Eight pairs in 12 random-matrix levels, with a coupling of finite range in energy

A grain has 12 twofold levels at ε₁, …, ε₁₂ = 0, 0.8, 2.2, 3.4, 3.9, 4.5, 5.8, 6.9, 7.9, 8.8, 9.9, 11. With b_i† creating a pair in level i and n_i = b_i†b_i = 0 or 1, H = Σ 2ε_i n_i − Σ G_ij b_i†b_j, where G_ij = 1 for |i − j| ≤ 3 and 0 beyond. Bound the lowest energy E of 16 electrons that are all paired (495 states).

Bounds are rounded outwards (lower ones down, upper ones up). Gaps come from the printed numbers.

The best single filling of eight levels gives E ≤ 55 − 8 = 47. Second-order perturbation theory lowers that by 1²/2 + 1²/3.8 + 1²/4.2 + 1²/6 + … (6 terms) ≈ 1.482, to 45.518, which the bounds below show to be over E. ⟨H⟩ is linear in the positive matrix P_ij = ⟨b_i†b_j⟩ of trace 8, and a single pair's energies are ≥ −2.30, 0.72, 3.01, 5.27, 7.16, …, so E ≥ 8·(−2.30) = −18.40. Yang's cap of 8·5/12 = 10/3 on P's eigenvalues gives E ≥ (10/3)·(−2.30) + (10/3)·0.72 + (4/3)·3.01 ≥ −1.26.

Projected BCS gives E ≤ 44.329 and diagonalization gives E ≤ 44.270, a gain of 2.73 on the single filling, and gaps are shares of that. Minimizing ⟨H⟩ under more and more conditions that every state obeys (⪰ 0 marks a Gram matrix) gives lower bounds:
(1) P ⪰ 0, ⟨n_i⟩ ≤ 1 and Σ⟨n_i⟩ = 8 (78 moments, 5 s): E ≥ 8.457, gap 1312%. This optimum has |P(1,2)| = 1.00, above √((1 − ⟨n₁⟩)(1 − ⟨n₂⟩)) = √((1 − 1.00)(1 − 1.00)), which (2) forbids.
(2) Holes, ⟨b_i b_j†⟩ ⪰ 0 (78 moments, 30 ms): E ≥ 42.017, gap 83%.
(3) Positive density matrices for all 66 sets of two levels (144 moments, 0.2 s): E ≥ 42.017, no gain to these digits.
(4) ⟨n_i n_j⟩ ⪰ 0 and Σ_j ⟨n_i n_j⟩ = 8⟨n_i⟩ (144 moments, 0.2 s): E ≥ 44.155, gap 4.2%. This optimum violates (5), with the eigenvalue −0.0023 at k = 7.
(5) The 24 matrices ⟨m b_i†b_j + (1 − m) b_j b_i†⟩ ⪰ 0, with m = n_k or 1 − n_k and i, j ≠ k (144 moments, 0.2 s): E ≥ 44.156, gap 4.2%.
(6) Both halves of (5) separately, with Σ_(k≠i,j) ⟨n_k b_i†b_j⟩ = 7 P_ij for i ≠ j (804 moments, 0.9 s): E ≥ 44.180, gap 3.3%.
At (5), dropping (2) gives 44.143, (3) gives 42.566 and (4) gives 43.818.

Some of the moments at some of these optima (uncertified), beside the trial states':
optimum | (1) | (2) | (4) | (6) | projected BCS | diagonalization
⟨n₁⟩ | 1.00 | 1.00 | 1.00 | 1.00 | 1.00 | 1.00
⟨n₅⟩ | 1.00 | 0.91 | 0.96 | 0.96 | 0.97 | 0.97
⟨n₆⟩ | 1.00 | 0.80 | 0.91 | 0.91 | 0.93 | 0.93
⟨n₇⟩ | 1.00 | 0.50 | 0.80 | 0.80 | 0.81 | 0.81
⟨n₈⟩ | 0.65 | 0.50 | 0.61 | 0.62 | 0.62 | 0.62
⟨n₉⟩ | 0.23 | 0.50 | 0.40 | 0.39 | 0.38 | 0.38
⟨n₁₀⟩ | 0.08 | 0.50 | 0.21 | 0.21 | 0.20 | 0.20
⟨n₁₁⟩ | 0.02 | 0.26 | 0.10 | 0.09 | 0.08 | 0.08
⟨n₁₂⟩ | 0.01 | 0.08 | 0.03 | 0.03 | 0.02 | 0.02
P(8,1) | 0.81 | 0.02 | 0.01 | 0.01 | 0.01 | 0.01
P(8,7) | 0.81 | 0.50 | 0.24 | 0.23 | 0.23 | 0.23
P(8,9) | 0.39 | 0.50 | 0.31 | 0.31 | 0.34 | 0.32
P(8,10) | 0.23 | 0.50 | 0.26 | 0.28 | 0.27 | 0.27
P(8,12) | 0.06 | 0.20 | 0.09 | 0.10 | 0.10 | 0.09
P's top eigenvalue | 8.00 | 2.79 | 1.67 | 1.68 | 1.64 | 1.64

In all, E is 44.180 to 44.270, with the lower bound from step (6), whose own certificate isn't printed. Other sectors are bounded by separate runs of step (6) and of the trial states. A single electron added to level 9 blocks it and brings ε = 7.9, for an energy of 54.018 to 54.030, while 8 pairs have 44.180 to 44.270 and 9 have 59.110 to 59.184. The first minus the mean of the other two, an odd–even difference, is 2.291 to 2.385, so an unpaired electron in this level costs energy.